An electron in a layer with a Coulomb-like wall potential and an electric field: local-energy bounds

In effective atomic units, H = −½ d²/dz² − 1/z + 0.25z − 0.25/(4 − z) acts in the 1D continuum region 0 < z < 4, with ψ = 0 on both walls. The electric force is 0.25, towards the left wall. Bound E, the lowest level, from both sides.

Bounds are rounded outwards (lower ones down, upper ones up). Gaps come from the printed numbers.

Put z = 4x and write ψ = f(x). On 0 < x < 1,
  Hf = [−(x − x²)f″ − (8 − 6x − 32x² + 32x³)f]/(32x − 32x²).
The boundary conditions are f(0) = 0 and f(1) = 0. If f > 0 inside, E lies between the extremes of the local energy e = Hf/f (Barta). For e to stay finite, f needs f″(0) = −8f′(0) and f″(1) = 2f′(1).

For f = a₀ + a₁x + a₂x² + a₃x³ + a₄x⁴ that means a₀ = 0, 4a₁ + a₂ = 0, a₀ + a₁ + a₂ + a₃ + a₄ = 0 and a₁ + a₂ − 2a₄ = 0, so f = 2x − 8x² + 9x³ − 3x⁴ = x(1 − x)(2 − 6x + 3x²). It has a zero between 0 and 1/2, since f(1/2) = −1/16, and gives no bound.

Degree 6 allows:
  f = x(1 − x)(14 − 42x + 54x² − 34x³ + 9x⁴) = 14x − 56x² + 96x³ − 88x⁴ + 43x⁵ − 9x⁶,
  f′ = 14 − 112x + 288x² − 352x³ + 215x⁴ − 54x⁵,
  f″ = −112 + 576x − 1056x² + 860x³ − 270x⁴,
  (32x − 32x²)·Hf = −156x² + 976x³ − 2876x⁴ + 5122x⁵ − 5828x⁶ + 4138x⁷ − 1664x⁸ + 288x⁹,
  e = (−78 + 332x − 696x² + 837x³ − 544x⁴ + 144x⁵)/(224 − 672x + 864x² − 544x³ + 144x⁴).
Expand both polynomials in x^j(1 − x)^(5 − j):
j | numerator | denominator | ratio
0 | −78 | 224 | −0.348
1 | −58 | 448 | −0.129
2 | −148 | 416 | −0.356
3 | −39 | 256 | −0.152
4 | −20 | 80 | −0.250
5 | −5 | 16 | −0.313
The denominators are positive, so f has no other zero and e is a weighted mean of the ratios. Rows 2 and 1 prove −0.356 ≤ E ≤ −0.129. Subdivision sharpens that to −0.349 ≤ E ≤ −0.238, with e least at x = 0.

Degree 10 does better:
  f = x(1 − x)(60 − 180x + 206x² − 34x³ − 178x⁴ + 229x⁵ − 134x⁶ + 39x⁷ − 4x⁸) = 60x − 240x² + 386x³ − 240x⁴ − 144x⁵ + 407x⁶ − 363x⁷ + 173x⁸ − 43x⁹ + 4x¹⁰,
  f′ = 60 − 480x + 1158x² − 960x³ − 720x⁴ + 2442x⁵ − 2541x⁶ + 1384x⁷ − 387x⁸ + 40x⁹,
  f″ = −480 + 2316x − 2880x² − 2880x³ + 12210x⁴ − 15246x⁵ + 9688x⁶ − 3096x⁷ + 360x⁸,
  (32x − 32x²)·Hf = −516x² + 2588x³ − 5364x⁴ + 4654x⁵ + 3304x⁶ − 16516x⁷ + 26854x⁸ − 26714x⁹ + 17222x¹⁰ − 6888x¹¹ + 1504x¹² − 128x¹³,
  e = (−258 + 778x − 868x² − 187x³ + 2146x⁴ − 3779x⁵ + 3723x⁶ − 2132x⁷ + 624x⁸ − 64x⁹)/(960 − 2880x + 3296x² − 544x³ − 2848x⁴ + 3664x⁵ − 2144x⁶ + 624x⁷ − 64x⁸).
Expand both polynomials in x^j(1 − x)^(9 − j):
j | numerator | denominator | ratio
0 | −258 | 960 | −0.26875
1 | −1544 | 5760 | −0.26806
2 | −3932 | 14816 | −0.26539
3 | −6151 | 22528 | −0.27304
4 | −6144 | 22784 | −0.26966
5 | −4282 | 15984 | −0.26789
6 | −2157 | 7872 | −0.27401
7 | −714 | 2672 | −0.26722
8 | −153 | 576 | −0.26563
9 | −17 | 64 | −0.26563
Rows 6 and 2, rounded outwards, prove −0.27401 ≤ E ≤ −0.26538. Subdivision sharpens that to −0.26985 ≤ E ≤ −0.26562, with e least near x = 0.59.

The next level is Δ ≈ 1.04 higher. Polynomials fitted to flatten e about a numerical solution's energy, checked exactly, give:
degree | lower | upper | gap/Δ | seconds
6 | −0.336 | −0.253 | 0.080 | 0.007
8 | −0.278 | −0.261 | 0.016 | 0.01
10 | −0.26868 | −0.26854 | 1.3e-4 | 0.01
12 | −0.2686128 | −0.2686037 | 8.8e-6 | 0.02
15 | −0.268608201 | −0.268608174 | 2.6e-8 | 0.03

At E ≈ −0.2686 the eigenfunction's series begins x − 4x² + 6.43x³ − 3.99x⁴ − 2.38x⁵, and f/60 begins x − 4x² + 6.43x³ − 4x⁴ − 2.4x⁵. The printed f of degree 10 has ⟨z⟩ ≈ 1.183, against 1.184 for the eigenfunction (both uncertified). Its bounds are 0.0041 Δ apart, while its mean energy is only 2.2e-7 Δ above E (from unrounded values).

The lowest level of H + gz is concave in g, with slope ⟨z⟩. Local-energy bounds put it above −0.256804 at g = 0.01, above −0.280482 at g = −0.01 and below −0.268608 at g = 0. The two chords give 1.1804 ≤ ⟨z⟩ ≤ 1.1874.